Weighted cluster bounds for the Hubbard model on a chain with four-rings and three sites per cell at n = 1

Spin-½ electrons move on an infinite one-dimensional lattice with sites A, B and C in each cell. Each cell's bonds, with the far end's cell offset in brackets, are of three types:
  α: A–B, A–C
  β: A–A(1)
  γ: B–C(1)
Coordination numbers are 4 for A, and 2 for B and C.

  H = −Σ_bonds t T_ij + Σ_sites (U/2) q_i²,

with T_ij = Σ_σ (c†_iσ c_jσ + h.c.) and q_i = n_i − 1. Here t = 1 and U = 10. There is n = 1 electron per site, and e is the ground-state energy per site. How well do clusters of 2 to 7 sites, and stars, bound e from below?

Bounds are rounded outwards (lower ones down, upper ones up), and levels are rounded down unless marked “about”. Unless stated otherwise, gaps and percentages come from the printed numbers.

Single bonds. Sharing each site's terms equally among its bonds writes H as a sum of two-site operators h.
  α, 2 per cell (1 = A, 2 = B): h = −T_12 + 1.25 q_1² + 2.5 q_2². With N = 0 to 4 electrons the lowest levels are 3.75, 1.875 − 0.125√89 ≥ 0.6957, 1.875 − 0.125√481 ≥ −0.8665, 1.875 − 0.125√89 ≥ 0.6957 and 3.75.
  β, 1 per cell (1 = A, 2 = A): h = −T_12 + 1.25(q_1² + q_2²). The levels are 2.5, 0.25, 1.25 − 0.25√89 ≥ −1.1085, 0.25 and 2.5.
  γ, 1 per cell (1 = B, 2 = C): h = −T_12 + 2.5(q_1² + q_2²). The levels are 5, 1.5, 2.5 − 0.5√41 ≥ −0.7016, 1.5 and 5.
The minima add, so e ≥ [2 × (−0.8665) − 1.1085 − 0.7016]/3 ≥ −1.1811.

Stars. Give each site its own terms and half of each of its bonds. Its neighbours then enter through a single orbital 2, with hopping ½√(Σt²).
  A: Σt² = 4 × 1², so h = −T_12 + 5 q_1², with lowest levels 5, 2.5 − 0.5√29 ≥ −0.1926, 2.5 − 0.5√41 ≥ −0.7016, 2.5 − 0.5√29 ≥ −0.1926 and 5 for N = 0 to 4.
  B and C: Σt² = 2 × 1², so h = −√0.5 T_12 + 5 q_1², with lowest levels 5, 2.5 − 1.5√3 ≥ −0.0981, 2.5 − 0.5√33 ≥ −0.3723, 2.5 − 1.5√3 ≥ −0.0981 and 5 for N = 0 to 4.
So e ≥ [−0.7016 + 2 × (−0.3723)]/3 ≥ −0.4821.

Upper bounds come from trial states. Uncorrelated sites, filled at random so as to minimize just the on-site terms, have energy 0. A Hartree–Fock state in a doubled cell (local spins up to 0.48, hardly any net spin) gives e ≤ −0.2589. Matrix-product states of bond dimension 16, 40 and 100 give e ≤ −0.3139, −0.3195 and −0.3198. A gap is the distance from a lower bound to −0.3198, relative to the energy 0.3198 gained over the uncorrelated sites.

Anderson's clusters. Averaging a ground state over the lattice's symmetries keeps its energy and gives equivalent terms equal means. The equivalent sites are B ~ C. So if a cluster operator h has the same total coefficient, for each type of term, as one cell of H, then 3e = ⟨h⟩, which is at least the lowest level λ of h over all sectors of particle number and Sᶻ. Particle–hole symmetry makes a chemical potential unnecessary. A cluster's means refer to the lowest state of h, or to a mixture if there are several. Several clusters (I, II, …) may share h, and then their λ add. In equal sharing, each of them counts once for every symmetric copy that it has per cell. The table gives the lower bound on e when each total is shared equally, and when the shares are optimized. Sites are named by position, so B1 is site B of cell 1.
row | sites | shape | bonds | largest sector | equal weights | optimized | gap | seconds
(a) | A0 B0 C1; A0 B0 A1 | path; path | 1α 1γ; 1α 1β | 9 | −0.7266 | −0.5999 | 88% | 0.1
(b) | A0 B0 A1 C1 | 4-ring | 2α 1β 1γ | 36 | −0.4816 | −0.4816 | 51% | <0.1
(c) | A0 B0 C0 A1 C1 | 4-ring, one dangling site | 3α 1β 1γ | 100 | −0.4940 | −0.4447 | 39% | 0.1
(d) | A0 B0 C0 A1 B1 C1 | 4-ring, two dangling sites | 4α 1β 1γ | 400 | −0.5380 | −0.4374 | 37% | 0.2
(e) | A0 B0 A1 B1 C1 A2 | 4-ring, two dangling sites | 3α 2β 1γ | 400 | −0.4540 | −0.3580 | 12% | 0.4
(f) | A0 B0 A1 B1 C1 A2 C2 | two 4-rings | 4α 2β 2γ | 1225 | −0.3912 | −0.3430 | 7.3% | 0.8
With equal weights (c) and (d) each lose to some smaller cluster. Optimized, (e) with 6 sites beats every equal-weight row.

Number the sites as listed, from 1. Row (a) has bonds α 12, γ 23 in I and α 12, β 13 in II. Its optimized weights round to
  h on I = −0.92 T_12 − T_23 − 0.13 q_1² + 6.93 q_2² + 1.21 q_3².
  h on II = −1.08 T_12 − T_13 + 5.34 q_1² − 0.21 q_3² + 1.86 q_2².
With 0, 1, 2, … electrons the lowest levels are about 8.01, 0.80, −0.770, −0.766, −0.770, 0.80, 8.01 on I; 6.99, 1.19, −1.035, −1.033, −1.035, 1.19, 6.99 on II. The proved minima give e ≥ [−0.7696 − 1.0352]/3 = −0.6016. A separate certificate, not shown, has less rounded coefficients, and its own minima over all particle numbers give −0.5999.

Row (d) has bonds α 12 13 45 46, β 14, γ 26. Its optimized weights round to
  h = −1.54(T_12 + T_46)/2 − 0.46(T_13 + T_45)/2 − T_14 − T_26 + 5(q_1² + q_4²)/2 + 9.84(q_2² + q_6²)/2 + 0.16(q_3² + q_5²)/2.
The levels are about 15.00, 8.86, 4.06, 1.02, −1.14, −1.24, −1.312, −1.24, −1.14, 1.02, 4.06, 8.86, 15.00. The proved minimum gives e ≥ −1.3122/3 = −0.4374.

Row (e) has bonds α 12 34 35, β 13 36, γ 25. Its optimized weights round to
  h = −0.49 T_12 − 0.44 T_34 − 1.07 T_35 − 0.55 T_13 − 0.45 T_36 − T_25 + 0.3 q_1² + 4.74 q_3² − 0.04 q_6² + 4.03 q_2² + 0.41 q_4² + 5.56 q_5².
The levels are about 15.00, 8.38, 3.40, −0.16, −0.75, −1.078, −1.074, −1.078, −0.75, −0.16, 3.40, 8.38, 15.00. The proved minimum gives e ≥ −1.0777/3 ≥ −0.3593. A separate certificate with less rounded coefficients gives −0.3580.

Row (f) has bonds α 12 34 35 67, β 13 36, γ 25 47. In its certificate, h is the sum over rows of the coefficient times the average of the operators.
operators | equal share | mean at equal shares (uncertified) | optimized coefficient, rounded
T_ij on α bonds, total −2:
  T_12, T_67 | 1/2 | 0.60 | −0.43
  T_34, T_35 | 1/2 | 0.46 | −1.57
q_i² on A, total 5:
  q_1², q_6² | 2/3 | 0.07 | 0.2
  q_3² | 1/3 | 0.12 | 4.8
q_i² on B and C, total 10:
  q_2², q_7² | 1/2 | 0.06 | 3.37
  q_4², q_5² | 1/2 | 0.05 | 6.63
The terms that leave no choice add −(T_13 + T_36)/2 − (T_25 + T_47)/2.
The levels are about 15.00, 9.52, 5.73, 2.71, 0.93, −0.67, −0.93, −1.029, −0.93, −0.67, 0.93, 2.71, 5.73, 9.52, 15.00. The proved minimum gives e ≥ −1.0289/3 ≥ −0.3430. Equal weights let ⟨T_12⟩ exceed ⟨T_34⟩ by 0.14, and the optimum brings both to about 0.41.

Reweighting (f) gains 0.0482, or 68% of its gap at equal weights. By the unrounded bounds of separate runs, reweighting only q_i² gives 69% of that gain and only T_ij gives 5%.

The gap 0.0232 of (f) splits among the terms of H by the difference of their uncertified means:
term | coefficient per site | mean in the bound | in the best trial state | part of the gap
T_ij on α bonds | −2/3 | 0.4148 | 0.4245 | −0.006
T_ij on β bonds | −1/3 | 0.5343 | 0.3863 | 0.049
T_ij on γ bonds | −1/3 | 0.5805 | 0.5684 | 0.004
q_i² on A | 5/3 | 0.0855 | 0.0742 | −0.019
q_i² on B and C | 10/3 | 0.0488 | 0.0473 | −0.005

Result: −0.3430 ≤ e ≤ −0.3198, a gap of 7.3%. The lower bound comes from row (f), as worked above. The best mean-field energy found, −0.2589, is too high by 0.0609 to 0.0841.